Where are the electrons of Np³⁺?

The neptunium ion Np³⁺ has 90 electrons and a fixed nucleus, with H = Σᵢ(−½∇ᵢ² − 93/rᵢ) + W (continuum, nonrelativistic, atomic units), where W sums 1/rᵢⱼ over 4005 pairs. Let n count the electrons within R of the nucleus. Bound ⟨n⟩ in an exact ground state, of energy E, for R = 0.022, 0.073, 0.19, 0.54 and 2.5 bohr.

Bounds are rounded outwards (lower ones down, upper ones up). The gap and percentages come from the printed numbers.

The Hartree–Fock determinant [Rn] 5f⁴ ⁵I gives E ≤ −26330. So for any number t, a lower bound L on H + tn gives, in the ground state, t⟨n⟩ ≥ L − E ≥ L + 26330. Smearing the 90 electrons to Gaussians of width s lowers their repulsion, and their difference from a screening charge (charges q shaped like exp(−r²/a²)) has a positive Coulomb energy. Dropping that square gives Onsager's inequality W ≥ Σᵢu(rᵢ) − D, with u(r) = maxₛ[Σq erf(r/√(a² + s²))/r − 1/(√(2π)s)] and D = ΣΣqq′/√(π(a² + a′²)). That leaves independent electrons, whose lowest levels we add up. At t = 0, (q, a) = (3.9, 0.023), (15.2, 0.085), (37.8, 0.26), (31.9, 0.85) gives D ≤ 10121.55 (the unrounded sum of self-energies near 264, 1084, 2192, 478 and cross terms near 760, 637, 165, 2370, 640, 1531). At a few radii, with one term for each Gaussian and the smeared electron's self-energy last, adding the terms as rounded:

r | best s | u(r) | screened charge 93 − ru
0.01 | 0.012 | 162 + 199 + 164 + 42 − 33 = 534 | 87.7
0.03 | 0.016 | 113 + 191 + 163 + 42 − 25 = 484 | 78.5
0.1 | 0.035 | 39.0 + 133.2 + 155.0 + 42.1 − 11.4 = 357.9 | 57.2
0.3 | 0.083 | 13.0 + 50.6 + 110.9 + 40.5 − 4.8 = 210.2 | 29.9
1 | 0.30 | 3.90 + 15.20 + 37.79 + 28.18 − 1.33 = 83.74 | 9.3
3 | 1.2 | 1.30 + 5.06 + 12.59 + 10.59 − 0.33 = 29.21 | 5.4

Lower bounds on the filled levels of −½∇² − 93/r + u are 1s² −3806.37, 2s² −667.43, 2p⁶ −647.77, 3s² −171.23, 3p⁶ −161.18, 3d¹⁰ −141.99, 4s² −45.09, 4p⁶ −40.35, 4d¹⁰ −31.39, 4f¹⁴ −18.89, 5s² −11.09, 5p⁶ −9.18, 5d¹⁰ −5.80, 6s² −2.75, 6p⁶ −2.23, 5f⁴ −1.90, so E ≥ −16636.04 − 10121.55 ≥ −26758. That gap, 428 or 1.6% of the upper bound's size, gets divided by t, so t can't be small, while a large t distorts the atom.

The term tn is a barrier of radius R for t > 0, which bounds the count from below, and a well for t < 0, which bounds it from above. The screening is refitted each time. The table has the best t tried from a round series, and, if that gives information, a smaller and a larger one.

R | t | L | count
0.022 | 1000 | −24814 | ≥ 1.5
0.022 | 2000 | −23101 | ≥ 1.6
0.022 | 5000 | −19768 | ≥ 1.3
0.022 | −700 | −28267 | ≤ 2.8
0.022 | −1500 | −30169 | ≤ 2.6
0.022 | −3000 | −34434 | ≤ 2.8
0.073 | 150 | −25314 | ≥ 6.7
0.073 | 300 | −23990 | ≥ 7.8
0.073 | 700 | −21167 | ≥ 7.3
0.073 | −150 | −28332 | ≤ 13.4
0.073 | −300 | −30055 | ≤ 12.5
0.073 | −700 | −35523 | ≤ 13.2
0.19 | 70 | −24890 | ≥ 20.5
0.19 | 150 | −23009 | ≥ 22.1
0.19 | 300 | −20540 | ≥ 19.3
0.19 | −50 | −28218 | ≤ 37.8
0.19 | −100 | −29817 | ≤ 34.9
0.19 | −200 | −33478 | ≤ 35.8
0.54 | 20 | −25582 | ≥ 37.4
0.54 | 50 | −24051 | ≥ 45.5
0.54 | 100 | −22197 | ≥ 41.3
0.54 | −20 | −28003 | ≤ 83.7
0.54 | −50 | −30101 | ≤ 75.5
0.54 | −100 | −34265 | ≤ 79.4
2.5 | 20 | −25227 | ≥ 55.1
2.5 | 50 | −23390 | ≥ 58.8
2.5 | 100 | −20984 | ≥ 53.4
2.5 | −700 | −89755 | ≤ 90.7 (no information)

For the barrier of height 50 and radius 0.54, (q, a) = (3.5, 0.022), (14.8, 0.08), (20.1, 0.22), (49, 0.82) gives D ≤ 8250.73 and, per electron, the lower bounds 1s² −3797.58, 2s² −657.23, 2p⁶ −637.82, 3s² −157.39, 3p⁶ −147.82, 3d¹⁰ −129.65, 4s² −24.33, 4p⁶ −20.48, 4d¹⁰ −13.80, 5s² −11.82, 5p⁶ −9.58, 4f¹⁴ −6.39, 5d¹⁰ −5.22, 6s² −3.56, 6p⁶ −2.98, 6d⁴ −2.01, so H + tn ≥ −15800.10 − 8250.73 ≥ −24051. Hence ⟨n⟩ ≥ (−24051 + 26330)/50 ≥ 45.5. Keeping the screening of t = 0 would give only 36.8.

For the well of depth 50 and radius 0.54, (q, a) = (3.6, 0.022), (15.6, 0.082), (42, 0.28), (28.7, 0.46) gives D ≤ 12394.63 and, per electron, the lower bounds 1s² −3818.60, 2s² −680.90, 2p⁶ −660.99, 3s² −187.86, 3p⁶ −177.58, 3d¹⁰ −157.71, 4s² −66.25, 4p⁶ −61.33, 4d¹⁰ −51.96, 4f¹⁴ −38.83, 5s² −10.93, 5p⁶ −8.70, 5d¹⁰ −4.93, 5g¹² −2.95, so H + tn ≥ −17705.70 − 12394.63 ≥ −30101. Hence ⟨n⟩ ≤ (−30101 + 26330)/(−50) ≤ 75.5. Keeping the screening of t = 0 would give only 80.5.

Taking the best rows, and that the count lies between 0 and 90:

R | subshells with ⟨r⟩ < R | determinant's count | certified count | enclosed charge 93 − ⟨n⟩
0.022 | 1s | 2.1 | 1.6 to 2.6 | 90.4 to 91.4
0.073 | 1s 2s 2p | 9.9 | 7.8 to 12.5 | 80.5 to 85.2
0.19 | 1s 2s 2p 3s 3p 3d | 27.7 | 22.1 to 34.9 | 58.1 to 70.9
0.54 | 1s 2s 2p 3s 3p 3d 4s 4p 4d 4f | 59.9 | 45.5 to 75.5 | 17.5 to 47.5
2.5 | 1s 2s 2p 3s 3p 3d 4s 4p 4d 4f 5s 5p 5d 5f 6s 6p | 89.0 | 58.8 to 90.0 | 3.0 to 34.2

The intervals span 48%, 47%, 46%, 50% and 35% of the determinant's counts. On average at most 31.2 electrons lie beyond 2.5 bohr.